Three electrons in a row of four wells, in one dimension

Three electrons (ħ = m = 1) move in the continuum on the whole line, in the potential v(x) = −4/cosh²((x + 4)/0.75) − 5/cosh²((x + 1)/0.75) − 4/cosh²((x − 1)/0.75) − 4/cosh²((x − 4)/0.75). They have the softened Coulomb repulsion w(r) = 2/√(r² + 0.0625). E is the lowest doublet, and E′ the lowest quartet.

Bounds, including those on v, orbital energies and Onsager's cost, are rounded outwards (lower ones down, upper ones up). Gaps come from the printed numbers.

Cutting the line at ±8 with Neumann conditions can only lower E, and v ≥ −0.001 outside. With one, two or three electrons out there, their repulsion dropped and the rest bounded as below, the energy is at least −5.589 − 0.001 = −5.590, −3.490 − 2 × 0.001 = −3.492 or −3 × 0.001 = −0.003. So a lower bound for |x| < 8 holds on the whole line, up to −5.590.

Inside the cuts, orbitals 1 to 7 have energies of at least −3.490, −2.671, −2.524, −2.517, −1.074, −0.532, −0.366. Dropping w gives E ≥ −2 × 3.490 − 2.671 = −9.651.

Onsager: w is positive definite, so the three electrons with countercharges 0.4, 0.6, 0.4 and 0.4 at −4, −1, 1 and 4 have energy ≥ 0, self-terms included. In place of their repulsion, v gains 0.4w(|x + 4|) + 0.6w(|x + 1|) + 0.4w(|x − 1|) + 0.4w(|x − 4|), at a cost of ½(3 + 0.4² + 0.6² + 0.4² + 0.4²)w(0) + 0.24w(2) + 0.4w(3) + 0.4w(5) + 0.16w(8) ≤ 16.064. The new levels inside the cuts give E ≥ −2 × 0.031 + 0.017 − 16.064 = −16.109, worse than dropping w.

A preliminary trial state gives E ≤ −7.19. Bazley's inequality w ≥ P[P(w + c)⁻¹P]⁻¹P − c holds for any projection P and shift c > 0. If P keeps the orbital products with energy under the cutoff −7.19 + 3c, all others stay at or above −7.19, and a finite matrix gives the bound. Projected singly, the pairs in the orbitals (1,1,2), even or odd under exchange, would trade means for harmonic means:
pair | number | ⟨w⟩ | 1/⟨1/(w + 0.2)⟩ − 0.2
(1,1) even | 1 | 4.061 | 2.877
(1,2) odd | 1.5 | 1.623 − 0.435 ≈ 1.188 | 1.033
(1,2) even | 0.5 | 1.623 + 0.435 ≈ 2.058 | 1.284
First order is about −9.651 + 4.061 + 1.5 × 1.188 + 0.5 × 2.058 ≈ −2.779. The cutoff −6.59 keeps 34 doublets and gives −7.212. The best trial state's main configurations in the first eight orbitals have these uncertified weights.
orbitals | energy | in that matrix's lowest state | in the best trial state
(1,3,4) | −3.490 − 2.524 − 2.517 = −8.531 | 0.7993 | 0.8912
(1,3,3) | −3.490 − 2 × 2.524 = −8.538 | 0.0855 | 0.0344
(1,4,4) | −3.490 − 2 × 2.517 = −8.524 | 0.0776 | 0.0316
(1,2,3) | −3.490 − 2.671 − 2.524 = −8.685 | 0.0267 | 0.0314
(1,2,4) | −3.490 − 2.671 − 2.517 = −8.678 | 0.0090 | 0.0029
(1,1,4) | −2 × 3.490 − 2.517 = −9.497 | 0.0002 | 0.0017
(1,4,7) | −3.490 − 2.517 − 0.366 = −6.373 | left out | 0.0014
all others | – | 0.0017 | 0.0054

Rayleigh–Ritz with walls at ±8 gives upper bounds, and gaps are relative to w's effect, 2.46.
c | cutoff | Neumann states | lower | upper | gap | time
0.2 | −6.59 | 34 | −7.212 | −7.183 | 1.2% | 60 ms
0.7 | −5.09 | 110 | −7.1971 | −7.1952 | 0.077% | 80 ms
1.5 | −2.69 | 349 | −7.195856 | −7.195773 | 0.0034% | 0.22 s
3 | 1.81 | 1279 | −7.195814 | −7.195802 | 0.00049% | 1.5 s
At the fixed cutoff −2.69, c = 0.075 gives −7.195963, c = 0.75 gives −7.195887, c = 1.5 gives −7.195856 and c = 1.65 gives only the omitted states' −2.69 − 3 × 1.65 = −7.64. Altogether −7.195814 ≤ E ≤ −7.195802.

The same method encloses the other state.
state | bound without w (inside the cuts) | main orbitals and weight | lower | upper | minus E
lowest quartet | −8.685 | (1,3,4), 96% | −7.195596 | −7.195577 | [0.000206, 0.000237]

Other repulsions give:
w | E | E′ − E
0.2/√(r² + 0.0625) | [−9.0396, −9.0321] | [0.57403, 0.58164]
0.5/√(r² + 0.0625) | [−8.428, −8.409] | [0.20648, 0.22553]
1/√(r² + 0.0625) | [−7.86428, −7.86410] | [0.00144, 0.00166]
3/√(r² + 0.0625) | [−6.53512, −6.53504] | [0.00002, 0.00013]